Ground-state energy of a 1:1 mixture of point ions with Z = 1 and 8 in 2 dimensions

Classical point ions of the species P and Q, with charges Z = 1 and 8, fill a plane in the proportions 1:1. The pair energy is Z_i Z_j/r. A rigid background of charge density −1 neutralizes them, so a formula unit takes the area 9. Bound E₀, the infimum of the energy per formula unit PQ over all periodic arrangements, with any cell.

Bounds are rounded outwards (lower ones down, upper ones up). Gaps and other differences come from the printed bounds.

Write 1/r = ∫ exp(−τr²) dτ/√(πτ). Each Gaussian is nonnegative and so is its transform, so it contributes at least the larger of 0 and ½[9π/τ − 65], from the mean density and ΣZ² = 65, before the background removes the first term. They cross at τ = (9/65)π. Integrating gives Onsager's smearing bound, E₀ ≥ −2 × 65 × √(9/65) ≥ −48.38.

Neutral crystals can coexist as thick slabs, and their energies add. The table gives Ewald energies per particle. It has the pure crystals and the best compounds tried (overall or for this composition), whose free parameters are tuned within a range.
formula | structure type | if unmixed | change | value, at most
P | triangular | – | – | −1.960515
Q | triangular | – | – | −44.361408
PQ | checkerboard | −23.160962 | −0.12 | −23.280491
PQ | honeycomb | −23.160962 | 0.0084 | −23.152517
PQ | alternating rows (b/a = 1.3) | −23.160962 | 0.045 | −23.116088
PQ₂ | snub square | −30.227777 | −0.082 | −30.309615
P₂Q | double rows (b/a = 2.2) | −16.094146 | −0.13 | −16.220344
P₂Q | centred honeycomb | −16.094146 | −0.12 | −16.211141
P₄Q | squares in squares | −10.440694 | −0.11 | −10.553336
P₆Q | triangles in triangles | −8.017785 | −0.11 | −8.131771
The lowest combination with the right composition is PQ, with E ≤ −46.56098. Here PQ is p4mm with a = 3.000, P at (0, 0), Q at (1/2, 1/2).

More generally, replace each pair energy by a smooth h_ij(r) that is no larger. If the matrix of Fourier transforms ĥ_ij(k) is positive semidefinite, the sum of h over all pairs and self-pairs is a sum of squares over k, so keeping k = 0 alone gives E₀ ≥ [Σ n_i n_j ∫(h_ij − v_ij)/9 − Σ n_i h_ii(0)]/2, where n = 1, 1 and v_ij is the true pair energy. A semidefinite program takes h_ij as a Gaussian-smoothed pair energy plus a polynomial in r² times a Gaussian, and interval arithmetic verifies it. Its dual is the relaxed optimum, a set of neighbour shells (uncertified, and counted only above 0.02 neighbours) that no crystal need have. The table has the nearest shell of each kind of pair. Gaps are relative to the size of the upper bound.
method | P around P | Q around P | Q around Q | lower bound | gap | seconds (per Gaussian width)
Gaussians | – | – | – | −48.38 | 3.9% | –
degree 3 | 3.41 at 1.36 | 3.05 at 2.16 | 6.14 at 3.15 | −46.662 | 0.22% | 0.8
degree 7 | 0.046 at 1.29 | 3.82 at 2.09 | 4.63 at 3.07 | −46.5746 | 0.029% | 1.1
degree 15 | 3.29 at 2.94 | 3.8 at 2.08 | 4.46 at 3.06 | −46.56793 | 0.015% | 2.6
degree 25 | 3.1 at 2.92 | 3.8 at 2.08 | 4.44 at 3.06 | −46.56760 | 0.014% | 4.0
So −46.56760 ≤ E₀ ≤ −46.56098. For comparison, PQ has 4 P around P at 3.00, 4 Q around P at 2.12 and 4 Q around Q at 3.00.

Do the species mix? For one species with Z = 1 at density 1, the same method proves an energy ε of at least −1.9605158 per particle. By scaling, a fully separated state, whatever its crystals, has E ≥ Σ n Z^(3/2) ε ≥ −46.32193, and the pure crystals above give E ≤ −46.32192. The combination above is lower, so mixing saves between 0.23905 and 0.24568 per formula unit.